Boundary terms in a cluster bound for the Hubbard model with correlated hopping on a chain with four-rings, hexagons and five sites per cell at n = 1

Spin-½ electrons move on an infinite one-dimensional lattice with sites A, B, C, D and E in each cell. Each cell's bonds, with the far end's cell offset in brackets, are of four types:
  α: A–C, B–D
  β: A–D, B–C
  γ: C–E, D–E
  δ: C–A(1), D–B(1)
Coordination numbers are 3 for A and B, 4 for C and D, and 2 for E.

  H = Σ_bonds [−t T_ij + κ(X_ij + X_ji)] + Σ_sites U d_i,

with T_ij = Σ_σ (c†_iσ c_jσ + h.c.), n_i = n_i↑ + n_i↓, d_i = n_i↑ n_i↓ and X_ij = Σ_σ (c†_iσ c_jσ + h.c.) n_i,−σ. Here t = 1, κ = −0.5 and U = 8. There is n = 1 electron per site, and e is the ground-state energy per site.

Take the cluster A0 B0 C0 D0 E0 A1, with sites numbered 1 to 6 in that order. Sites are named by position, so B1 is site B of cell 1. Which equalities between the means of equivalent operators raise its lower bound on e most, starting from equal weights?

Bounds are rounded outwards (lower ones down, upper ones up). Gaps and percentages come from the printed numbers.

Averaging a ground state over the lattice's symmetries keeps its energy and gives equivalent terms equal means. The equivalent sites are A ~ B and C ~ D. So if a cluster operator h has the same total coefficient, for each type of term, as one cell of H − μ Σ n_i, then 5e − 5μ = ⟨h⟩, which is at least the lowest level λ of h over all sectors of particle number and Sᶻ. Each bound has its own best μ, and a cluster's means refer to a mixture of the lowest states of h with the right density. The cluster has the bonds α 13 24, β 14 23, γ 35 45, δ 36. Equal weights give
  h = −(T_13 + T_14 + T_23 + T_24 + T_35 + T_45) − 2 T_36 + (16/3)(d_1 + d_2 + d_6) + 8(d_3 + d_4 + d_5) − 0.5(X_13 + X_14 + X_23 + X_24 + X_31 + X_32 + X_35 + X_41 + X_42 + X_45 + X_53 + X_54) − (X_36 + X_63) − μ[(2/3)(n_1 + n_2 + n_6) + (n_3 + n_4 + n_5)],
and e ≥ −1.3241 at μ ≈ 3.14. The largest sector has 400 states. Some of the means that should agree are (uncertified)
  d_1 0.062, d_2 0.062, d_6 0.132;
  d_3 0.154, d_4 0.099;
  T_13 0.426, T_24 0.848;
  X_13 0.217, X_24 0.426;
  X_31 0.225, X_42 0.417;
  T_14 0.848, T_23 0.426;
  X_14 0.426, X_23 0.217;
  X_32 0.225, X_41 0.417;
  T_35 0.371, T_45 0.686;
  X_35 0.197, X_45 0.345;
  X_53 0.186, X_54 0.335;
  n_3 1.010, n_4 0.993.

Upper bounds come from trial states. Uncorrelated sites, filled at random so as to minimize just the on-site terms, have energy 0. A Hartree–Fock state (local spins up to 0.45, a net spin of 0.10 per site) gives e ≤ −0.8017. Matrix-product states of bond dimension 16, 40 and 100 give e ≤ −0.9036, −0.9141 and −0.9156, the last with Sᶻ = 1/2 per cell. A gap is the distance from a lower bound to −0.9156, relative to the energy 0.9156 gained over the uncorrelated sites.

If operators F and G are equivalent in the lattice, a multiple of F − G may be added to h, and the best one forces ⟨F⟩ = ⟨G⟩. We write S_i for the spin at i and Y_ij = Σ_σ (c†_iσ c_jσ + h.c.)(n_i,−σ − n_j,−σ)². For the five types of operator whose means disagree most, among simple ones on up to three orbitals, imposing just the most violated relation gives
  Y_14 − Y_23, with mean 0.451: e ≥ −1.3036;
  Y_24 − Y_13, with mean 0.451: e ≥ −1.3036;
  n_3 T_14 − n_4 T_23, with mean 0.437: e ≥ −1.3098;
  n_3 T_24 − n_4 T_13, with mean 0.437: e ≥ −1.3098;
  n_2 T_14 − n_1 T_23, with mean 0.425: e ≥ −1.3104.
Each step below makes such trials and keeps the best, reoptimizing all coefficients. An arrow is a translation, and ~ another symmetry.
step | F | G | their sites | ⟨F⟩, ⟨G⟩ before | both after | lower bound | its rise as a share of the starting gap
1 | Y_14 | Y_23 | A0 D0 ~ B0 C0 | 0.732, 0.281 | 0.411 | −1.3036 | 5.0%
2 | Y_24 | Y_13 | B0 D0 ~ A0 C0 | 0.810, 0.305 | 0.452 | −1.2809 | 5.6%
3 | Y_45 | Y_35 | D0 E0 ~ C0 E0 | 0.846, 0.236 | 0.420 | −1.2457 | 8.6%
4 | S_2·S_3 | S_1·S_4 | B0 C0 ~ A0 D0 | −0.146, −0.305 | −0.166 | −1.2360 | 2.4%
5 | S_1·S_3 | S_2·S_4 | A0 C0 ~ B0 D0 | −0.144, −0.335 | −0.167 | −1.2228 | 3.2%
6 | d_3 | d_4 | C0 ~ D0 | 0.162, 0.065 | 0.119 | −1.1954 | 6.7%
7 | n_4 n_5 | n_3 n_5 | D0 E0 ~ C0 E0 | 1.031, 0.891 | 0.944 | −1.1480 | 12%
8 | T_24 | T_13 | B0 D0 ~ A0 C0 | 0.738, 0.702 | 0.719 | −1.1468 | 0.3%
9 | T_14 | T_23 | A0 D0 ~ B0 C0 | 0.737, 0.696 | 0.716 | −1.1453 | 0.4%
10 | X_43 | X_34 | D0 C0 ~ C0 D0 | 0.087, 0.048 | 0.057 | −1.1427 | 0.6%
11 | S_3·S_5 | S_4·S_5 | C0 E0 ~ D0 E0 | −0.157, −0.212 | −0.161 | −1.1410 | 0.4%
12 | d_6 | d_2 | A1 ~ B0 | 0.109, 0.075 | 0.090 | −1.1383 | 0.7%

At step 7 the largest mismatch, 0.157 between n_1 S_3·S_5 and n_2 S_4·S_5, would have gained 0.0080, against 0.0474 for the one kept. Steps 1, 2, 3, 4, 5, 7, 10 and 11 bring in operators that h did not contain. Rounded to three decimals, the final certificate, at μ = 3.054, adds to h
  0.331(Y_14 − Y_23) + 0.288(Y_24 − Y_13) + 1.128(Y_45 − Y_35) + 0.522(S_2·S_3 − S_1·S_4) + 0.473(S_1·S_3 − S_2·S_4) + 6.146(d_3 − d_4) + 2.814(n_4 n_5 − n_3 n_5) + 0.55(T_24 − T_13) + 0.441(T_14 − T_23) + 1.017(X_43 − X_34) + 0.25(S_3·S_5 − S_4·S_5) + 0.776(d_6 − d_2).
With 0, 1, 2, … electrons the lowest levels are about 0.00, −5.87, −13.08, −16.92, −18.95, −20.962, −20.962, −20.962, −18.78, −15.66, −10.80, −1.26, 9.46. The proved minimum gives e ≥ [−20.9620 + 3.054 × 5]/5 = −1.1384. A separate certificate, not shown, has less rounded coefficients, and its own minimum over all particle numbers gives −1.1383.

Optimizing the weights of H's terms imposes 15 relations and gives −1.1499. Whole families, with P_ij = c†_i↑ c†_i↓ c_j↓ c_j↑ + h.c., S_ij = ½ c†_i σ c_j + h.c. (σ being the Pauli matrices) and R_kij = c†_k↑ c†_k↓ (c_i↓ c_j↑ + c_j↓ c_i↑) + h.c., add to that:
family | more relations | lower bound | share of that gap closed
+ Y_ij | 4 | −1.1333 | 7.1%
+ d_k S_i·S_j | 14 | −1.1340 | 6.8%
+ S_k·S_ij | 14 | −1.1344 | 6.6%
+ S_i·S_j | 4 | −1.1391 | 4.6%
+ n_k S_i·S_j | 14 | −1.1392 | 4.6%
+ R_kij | 14 | −1.1437 | 2.6%
+ P_ij | 4 | −1.1441 | 2.5%
+ n_k T_ij | 14 | −1.1445 | 2.3%
+ n_k n_i n_j | 4 | −1.1447 | 2.2%
+ n_i n_j | 4 | −1.1449 | 2.1%
+ n_i d_j | 10 | −1.1458 | 1.7%
+ d_k T_ij | 14 | −1.1461 | 1.6%
+ X_ij | 4 | −1.1496 | 0.1%
+ the families on up to two orbitals together | 35 | −1.1283 | 9.2%
+ the families on up to three orbitals together | 123 | −1.1262 | 10%
The first eight families' largest mismatches at the optimized weights are Y_24 0.632 against Y_13 0.537; d_4 S_3·S_5 −0.010 against d_3 S_4·S_5 −0.027; S_4·S_12 −0.011 against S_3·S_12 −0.136; S_3·S_5 −0.142 against S_4·S_5 −0.245; n_1 S_3·S_5 −0.142 against n_2 S_4·S_5 −0.245; R_412 0.131 against R_312 0.105; P_24 0.066 against P_13 0.053; n_3 T_12 −0.103 against n_4 T_12 −0.129.
The families d_i d_j and T_ij, with five relations in all, gain next to nothing alone and have no row. The last row took 76 s from a warm start, and the twelve chosen relations reach 94% of its gain over their starting point.

The gap 0.2106 of the best bound splits among the terms of H by the difference of their uncertified means:
term | coefficient per site | mean in the bound | in the best trial state | part of the gap
d_i on A and B | 3.2 | 0.0826 | 0.0853 | 0.0086
d_i on C and D | 3.2 | 0.1283 | 0.1070 | −0.0682
d_i on E | 1.6 | 0.0458 | 0.0493 | 0.0056
T_ij on α bonds | −0.4 | 0.7393 | 0.6064 | 0.0532
X_ij on α bonds with i on A and B | −0.2 | 0.3711 | 0.3027 | 0.0137
X_ij on α bonds with i on C and D | −0.2 | 0.3719 | 0.3083 | 0.0127
T_ij on β bonds | −0.4 | 0.7393 | 0.6064 | 0.0532
X_ij on β bonds with i on A and B | −0.2 | 0.3711 | 0.3027 | 0.0137
X_ij on β bonds with i on C and D | −0.2 | 0.3719 | 0.3083 | 0.0127
T_ij on γ bonds | −0.4 | 0.5542 | 0.6104 | −0.0225
X_ij on γ bonds with i on C and D | −0.2 | 0.2855 | 0.3120 | −0.0053
X_ij on γ bonds with i on E | −0.2 | 0.2676 | 0.2988 | −0.0062
T_ij on δ bonds | −0.4 | 1.0887 | 0.8569 | 0.0927
X_ij on δ bonds with i on C and D | −0.2 | 0.5399 | 0.4336 | 0.0213
X_ij on δ bonds with i on A and B | −0.2 | 0.5497 | 0.4230 | 0.0253
These approximate parts add up to 0.2105.

Result: −1.1262 ≤ e ≤ −0.9156, a gap of 23%. The lower bound comes from adding the families on up to three orbitals together, by a separate certificate that is not shown. The best mean-field energy found, −0.8017, is too high by 0.1139 to 0.3245.